Lowest energy at 5 flux quanta per cell in a hexagonal lattice with plane group p31m

A spinless charge in the infinite plane has H = (−i∇ − A)² + V, with

V = −0.1 C₁ + 0.05 C₂ + 0.05 C₃ − 0.05 C₄
C₁ = cos x + cos y + cos(x − y)
C₂ = cos(2x − y) + cos(x − 2y) + cos(x + y)
C₃ = sin(2x − y) − sin(x − 2y) − sin(x + y)
C₄ = cos 2x + cos 2y + cos(2x − 2y)

The coordinates are the phases bᵢ·r of the cell's reciprocal basis, so ∇² = ∂x² + ∂x∂y + ∂y², with energies in units of ħ²b₁²/2m. Reciprocal vectors G = (h, j) have integer entries, and |G|² = h² + hj + j². Lengths are in units of 1/b₁. The field B = curl A is uniform, and B times the cell's area is 2π × 5. Bound the bottom E₀ of the spectrum.

Bounds are rounded outwards (lower ones down, upper ones up) unless marked ≈, and the factors exp(−X/2) and √(1 − exp(−X)) below are rounded up. Percentages come from the printed numbers.

The cell's area is 4π²/√0.75, so B ≈ 0.689161, and without V the Landau levels are (2n + 1)B. Term by term V ≥ −(0.1×3 + 0.05×3 + 0.05×3 + 0.05×3) = −0.75, and subdividing the cell proves V ≥ v = −0.301. Hence E₀ ≥ B + v ≥ 0.388. By the diamagnetic inequality, E₀ is also at least its value with no field, which plane waves put above −0.019. To mix the two, let K = (−i∇ − A)² ≥ B and write H = 0.9K + (0.1K + V). The bracket is at least the bottom of −0.1∇² + V, which plane waves put above −0.131. So E₀ ≥ 0.9B − 0.131 ≥ 0.489, better than either.

Let P project on the lowest Landau level. It turns a wave exp(iG·r) into exp(−X/2) times a unitary, with X = |G|²/2B. These are the waves of V and V²:

wave | G² | sum of coefficients' sizes ≤ | X | exp(−X/2) ≤
C₁ | 1 | 3 | 0.726 | 0.696
C₂ | 3 | 3 | 2.18 | 0.337
C₃ | 3 | 3 | 2.18 | 0.337
C₄ | 4 | 3 | 2.90 | 0.235
C₅ = cos(3x − 2y) + cos(3x − y) + cos(2x − 3y) + cos(2x + y) + cos(x − 3y) + cos(x + 2y) | 7 | 6 | 5.08 | 0.079
C₆ = sin(3x − 2y) + sin(3x − y) − sin(2x − 3y) − sin(2x + y) − sin(x − 3y) − sin(x + 2y) | 7 | 6 | 5.08 | 0.079
C₇ = cos 3x + cos 3y + cos(3x − 3y) | 9 | 3 | 6.53 | 0.039
C₈ = cos(4x − 2y) + cos(2x − 4y) + cos(2x + 2y) | 12 | 3 | 8.71 | 0.013
C₉ = sin(4x − 2y) − sin(2x − 4y) − sin(2x + 2y) | 12 | 3 | 8.71 | 0.013
C₁₀ = cos(4x − 3y) + cos(4x − y) + cos(3x − 4y) + cos(3x + y) + cos(x − 4y) + cos(x + 3y) | 13 | 6 | 9.43 | 0.009
C₁₁ = sin(4x − 3y) + sin(4x − y) − sin(3x − 4y) − sin(3x + y) − sin(x − 4y) − sin(x + 3y) | 13 | 6 | 9.43 | 0.009
C₁₂ = cos 4x + cos 4y + cos(4x − 4y) | 16 | 3 | 11.6 | 0.004

So ‖PVP‖ ≤ 0.3×0.696 + 0.15×0.337 + 0.15×0.337 + 0.15×0.235 = 0.34515. Each wave leaks out of the level with amplitude √(1 − exp(−X)), so the squared coupling to higher levels is at most (0.3×0.719 + 0.15×0.942 + 0.15×0.942 + 0.15×0.973)² ≤ 0.4151. It's also at most ‖PV²P‖, and
V² = 0.02625 + 0.02 C₂ − 0.005 C₃ − 0.0025 C₄ − 0.0025 C₅ − 0.0025 C₆ + 0.01 C₇ + 0.0025 C₈ + 0.0025 C₉ − 0.0025 C₁₀ − 0.0025 C₁₁ + 0.00125 C₁₂
makes that at most 0.02625 + 0.06×0.337 + 0.015×0.337 + 0.0075×0.235 + 0.015×0.079 + 0.015×0.079 + 0.03×0.039 + 0.0075×0.013 + 0.0075×0.013 + 0.015×0.009 + 0.015×0.009 + 0.00375×0.004 ≤ 0.0574. The two blocks of H are at least B − 0.34515 ≥ 0.3440 and 3B + v ≥ 1.7664. The 2×2 matrix with that diagonal and squared coupling 0.0574 gives E₀ ≥ 0.304, which is no improvement. From above, the level's Gaussian state damps each wave by exp(−X). Centred at (0, 0)π, where C₁ ≈ 3.00, C₂ ≈ 3.00, C₃ ≈ 0 and C₄ ≈ 3.00, it gives E₀ ≤ 0.553.

The unitaries for (1, 0) and (0, 1) commute up to exp(±2πi × 1/5), so they reduce to 5×5 clock and shift matrices, times phases exp(iθ₁) and exp(iθ₂). Now let P keep N levels. At each θ, Ritz's method gives an upper bound. Any E < (2N + 1)B + v is a lower one if no eigenvalue falls below it on subtracting [PV²P − (PVP)²]/[(2N + 1)B + v − E] (Schur). The best state's energy is stationary in θ, so a grid of half-spacing δ misses it by at most ½Σ|V(G)|(|h| + |j|)²δ² ≈ 1.68δ², an allowance that the lower bounds include.

N | (2N + 1)B + v | E₀ ≥ | E₀ ≤ | width/(B − E₀) | allowance for θ | time
1 | 1.77 | 0.537 | 0.548 | 7.4% | 0.00023 | 1.7 s
2 | 3.14 | 0.5406 | 0.5428 | 1.5% | 0.00023 | 1.6 s
4 | 5.90 | 0.54117 | 0.54173 | 0.38% | 0.00023 | 2.3 s
8 | 11.41 | 0.54123 | 0.54148 | 0.17% | 0.00023 | 4.9 s

So 0.54123 ≤ E₀ ≤ 0.54148, and the lattice lowers the energy by between 0.14768 and 0.14794. The lowest level's upper bound alone finds 96% of the proved 0.14768. At other fields:

flux quanta | B | E₀ | B − E₀
0 | 0 | [−0.019, −0.018] | [0.018, 0.019]
3 | 0.4135 | [0.303, 0.305] | [0.108, 0.111]
5 | 0.689161 | [0.54123, 0.54148] | [0.14768, 0.14794]
10 | 1.3783 | [1.178, 1.180] | [0.198, 0.201]